Moment hierarchy for the spin-1/2 Heisenberg model on the square-kagome lattice with the diameters of its octagons, J = (1, 1, 1, 1)

Spins 1/2 sit on the infinite square-kagome lattice with the diameters of its octagons. Its 2D cell has six sites (A1, A2, B1 to B4), and B3(0,1) is B3 shifted by (0,1) cells. Each cell's 16 bonds form four symmetry classes:
class 1, J₁ = 1: A1–B1, A1–B2, A1–B3(0,1), A1–B4(0,1), A2–B1, A2–B2(−1,0), A2–B3, A2–B4(−1,0) (making a connected net)
class 2, J₂ = 1: B1–B2, B1–B3, B2–B4, B3–B4 (making squares)
class 3, J₃ = 1: A1–A1(1,0), A2–A2(0,1) (diameters, making chains)
class 4, J₄ = 1: B1–B4(−1,1), B2–B3(1,1) (diameters, making dimers)
H = Σ J Sᵢ·Sⱼ counts each bond once, with ħ = 1. Bound the ground-state energy per site, e.

Bounds and proved ranges are rounded outwards (lower ends down, upper ends up), and a tiny safety margin can shift even round values. Gaps and percentages come from the printed numbers.

Let c₁, c₂, c₃, c₄ be the means of ⟨S·S⟩ over each class. Then e = (4/3)c₁ + (2/3)c₂ + (1/3)c₃ + (1/3)c₄. Squares give a first bound. Their four-spin terms cancel by S×S = iS, and an unbonded pair is given its extreme S·S.
Let S be A1's spin, and L₁ the sum over B1, B2, B3(0,1), B4(0,1) and L₃ the sum over A1(1,0), A1(−1,0). For U = −3.57 S − 0.48 L₁ − 0.5 L₃ + iS×(0.95 L₁ + L₃) and V = 1.79 + S·(0.95 L₁ + L₃),
  0 ≤ U†·U + V² = 12.762775 + 11.7967 S·L₁ + 12.29 S·L₃ + 0.907275 L₁² + 1.905 L₁·L₃ + L₃².
On average S·L₁ = 4c₁, S·L₃ = 2c₃, L₁² ≤ 5 + 4c₂, L₁·L₃ ≤ 2 and L₃² ≤ 2, so 47.1868 c₁ + 3.6291 c₂ + 24.58 c₃ ≥ −23.10915.
Let S be B1's spin, and L₁ the sum over A1, A2, L₂ the sum over B2, B3 and L₄ the spin of B4(−1,1). For U = −2.86 S − 0.42 L₁ − 0.45 L₂ − 0.5 L₄ + iS×(0.85 L₁ + 0.91 L₂ + L₄) and V = 1.43 + S·(0.85 L₁ + 0.91 L₂ + L₄),
  0 ≤ U†·U + V² = 8.1796 + 8.2589 S·L₁ + 8.7347 S·L₂ + 9.44 S·L₄ + 0.718275 L₁² + 1.53825 L₁·L₂ + 1.695 L₁·L₄ + 0.823575 L₂² + 1.815 L₂·L₄ + L₄².
On average S·L₁ = 2c₁, S·L₂ = 2c₂, S·L₄ = c₄, L₁² ≤ 2, L₁·L₂ ≤ 0.5 + 2c₁, L₁·L₄ ≤ 0.5, L₂² ≤ 2, L₂·L₄ ≤ 0.5 and L₄² = 0.75, so 19.5943 c₁ + 17.4694 c₂ + 9.44 c₄ ≥ −14.537425.
Multiplying by 0.01358 and 0.03534 and adding gives e ≥ −0.82758 + R, with the remainder R = 0.00008 c₁ + 0.00002 c₂ − 0.00047 c₃ − 0.00028 c₄ (rounded away from zero). Since c₁ ≥ −3/4, c₂ ≥ −3/4, c₃ ≤ 1/4 and c₄ ≤ 1/4, R ≥ −0.00027. So e ≥ −0.8279.

Any state bounds e from above. These repeat a unit along the given cell vectors, perhaps with commuting or disjoint gates on top, so that interval arithmetic can evaluate them on the infinite lattice.
optimized unit | repeated by | e ≤
24 unentangled spins | (2,0) (0,2) | −0.4166
24 spins with 64 commuting gates exp(−iθSᶻSᶻ), one a bond, in local axes | (2,0) (0,2) | −0.5475
one 12-site cluster | (1,1) (1,−1) | −0.5173
one 16-site and one 8-site cluster joined by six 4-site gates | (2,0) (0,2) | −0.5622

The matrix ⟨P†Q⟩ over any list of operators is positive semidefinite in every state. A ground state averaged over symmetries keeps its energy, so entries can be equated under translations and 8 point operations, and many vanish or coincide by spin symmetries and time reversal. Optimizing over the remaining entries, or moments, is a semidefinite program, whose dual certificate is verified in interval arithmetic. Lists are centred on A1 and B1, with 1 included, and reach is the sum of an operator's sites' distances from the centre, in bonds. For example, with A1, B1, A1(1,0) as sites 0 to 2, the matrix's real part, summed over components, includes
P \ Q | S₀ | S₁ | S₂ | iS₀×S₁ | iS₀×S₂
S₀ | 3/4 | c₁ | c₃ | −c₁ | −c₃
S₁ | c₁ | 3/4 | ⟨S₁·S₂⟩ | c₁ | 0
S₂ | c₃ | ⟨S₁·S₂⟩ | 3/4 | 0 | c₃
iS₀×S₁ | −c₁ | c₁ | 0 | 3/8 − (1/2)c₁ | (1/2)⟨S₁·S₂⟩
iS₀×S₂ | −c₃ | 0 | c₃ | (1/2)⟨S₁·S₂⟩ | 3/8 − (1/2)c₃

rung | operators added (how many at each centre) | moments | e ≥ | relative gap to −0.5622 | uncertified c₁, c₂, c₃, c₄ | seconds
1 | Sᵢ to reach 1 (7+6) | 13 | −1.2501 | 122% | −0.38, −0.38, −0.75, −0.75 | <0.1
2 | Sᵢ to reach 2 (25+21) | 51 | −1.2501 | 122% | −0.37, −0.38, −0.75, −0.75 | <0.1
3 | Sᵢ·Sⱼ on bonds to reach 4 (46+36) | 219 | −0.8899 | 58% | −0.24, −0.27, −0.54, −0.63 | <0.1
4 | Sᵢ×Sⱼ on bonds to reach 3 (30+25) | 440 | −0.6942 | 23% | −0.20, −0.26, −0.36, −0.41 | 0.1
5 | rank-2 SᵢSⱼ on bonds to reach 3 (30+25) | 440 | −0.6942 | 23% | −0.20, −0.26, −0.36, −0.41 | 0.1
6 | products of spins two steps apart to reach 2 (93+69) | 1281 | −0.6840 | 22% | −0.19, −0.25, −0.35, −0.42 | 1
7 | three-spin products to reach 3 (148+112) | 1281 | −0.6568 | 17% | −0.18, −0.21, −0.36, −0.46 | 2
8 | Sᵢ to reach 3 (57+49); Sᵢ·Sⱼ on bonds to reach 5 (88+77); Sᵢ×Sⱼ on bonds to reach 4 (46+36); rank-2 SᵢSⱼ on bonds to reach 4 (46+36); products of spins two steps apart to reach 3 (177+141) | 4320 | −0.6509 | 16% | −0.18, −0.21, −0.36, −0.45 | 28
Rank 2 is the symmetric traceless part of the tensor product, and pairs two steps apart get all three products. Three-spin products live on connected triples, as Sᵢ(Sⱼ·Sₖ) and Sᵢ·(Sⱼ×Sₖ). The levels of a two-arm star require 2c₃ ≥ −1, but rungs 1, 2 and 3 have −1.50, −1.50 and −1.08. Rung 4 has −0.72.

Starting from rung 7's −0.6568, each group of operators is either dropped or extended by one shell, and the extensions' gains were used to choose rung 8:
operators | e ≥ if dropped | next reach (how many) | moments | e ≥ if extended
Sᵢ | −0.6592 | 3 (57+49) | 2307 | −0.6555
Sᵢ·Sⱼ on bonds | −0.6576 | 5 (88+77) | 1899 | −0.6557
Sᵢ×Sⱼ on bonds | −0.6652 | 4 (46+36) | 1609 | −0.6563
rank-2 SᵢSⱼ on bonds | −0.6568 | 4 (46+36) | 1609 | −0.6568
products of spins two steps apart | −0.6585 | 3 (177+141) | 2290 | −0.6529
three-spin products | −0.6840 | not run | – | –
Dropping three-spin products costs most, 0.0272 or 29% of that rung's gap. Of the extensions that were run, that of products of spins two steps apart gains most, 0.0039 or 4.1% of that rung's gap. Adding Sᵢ·Sⱼ on bonds gained 0.3602 at first, but only 0.0008 of that is lost by dropping them now.

Rung 8 raises the −0.8279 worked out above to −0.6509, with a separate certificate that isn't printed. So −0.6509 ≤ e ≤ −0.5622, which is 0.1456 to 0.2343 below the unentangled state's −0.4166. Diagonalizing 18 sites with periods (1,1) (1,−2) gives an uncertified −0.5654. Minimizing and maximizing a mean under rung 7 and e ≤ −0.5622 bounds it too.
symmetry-averaged mean | rung 8, uncertified | best trial state | proved range
c₁ | −0.178 | −0.175 | −0.307 to −0.012
c₂ | −0.214 | −0.142 | −0.479 to 0.081
c₃ | −0.359 | −0.270 | not run
c₄ | −0.452 | −0.435 | −0.701 to −0.008
S·S on A1–B3 (2 steps) | 0.088 | not run | −0.182 to 0.188
S·S on A1–A2 (2 steps) | 0.007 | not run | −0.189 to 0.160
S·S on A1–A1(0,1) (3 steps) | −0.198 | not run | ≥ −0.621
S·S on A1–B3(1,0) (3 steps) | −0.107 | not run | not run
S·S on A1–B1(0,−1) (4 steps) | 0.104 | not run | not run

At other values of J₃, rung 7 and a state with commuting gates, its repeating unit and angles chosen afresh for each row, give these bounds, beside the rung's uncertified means:
J₃ | e ≥ | e ≤ | relative gap | c₁ | c₂ | c₃ | c₄ | S·S on A1–B3
0.25 | −0.5776 | −0.4781 | 21% | −0.23 | −0.15 | −0.25 | −0.43 | 0.10
0.5 | −0.6011 | −0.4971 | 21% | −0.22 | −0.17 | −0.30 | −0.45 | 0.11
0.75 | −0.6278 | −0.5207 | 21% | −0.20 | −0.19 | −0.34 | −0.45 | 0.11
1.25 | −0.6875 | −0.5760 | 19% | −0.17 | −0.22 | −0.38 | −0.46 | 0.11
1.5 | −0.7195 | −0.6057 | 19% | −0.16 | −0.24 | −0.39 | −0.46 | 0.10
2 | −0.7865 | −0.6675 | 18% | −0.14 | −0.26 | −0.41 | −0.45 | 0.10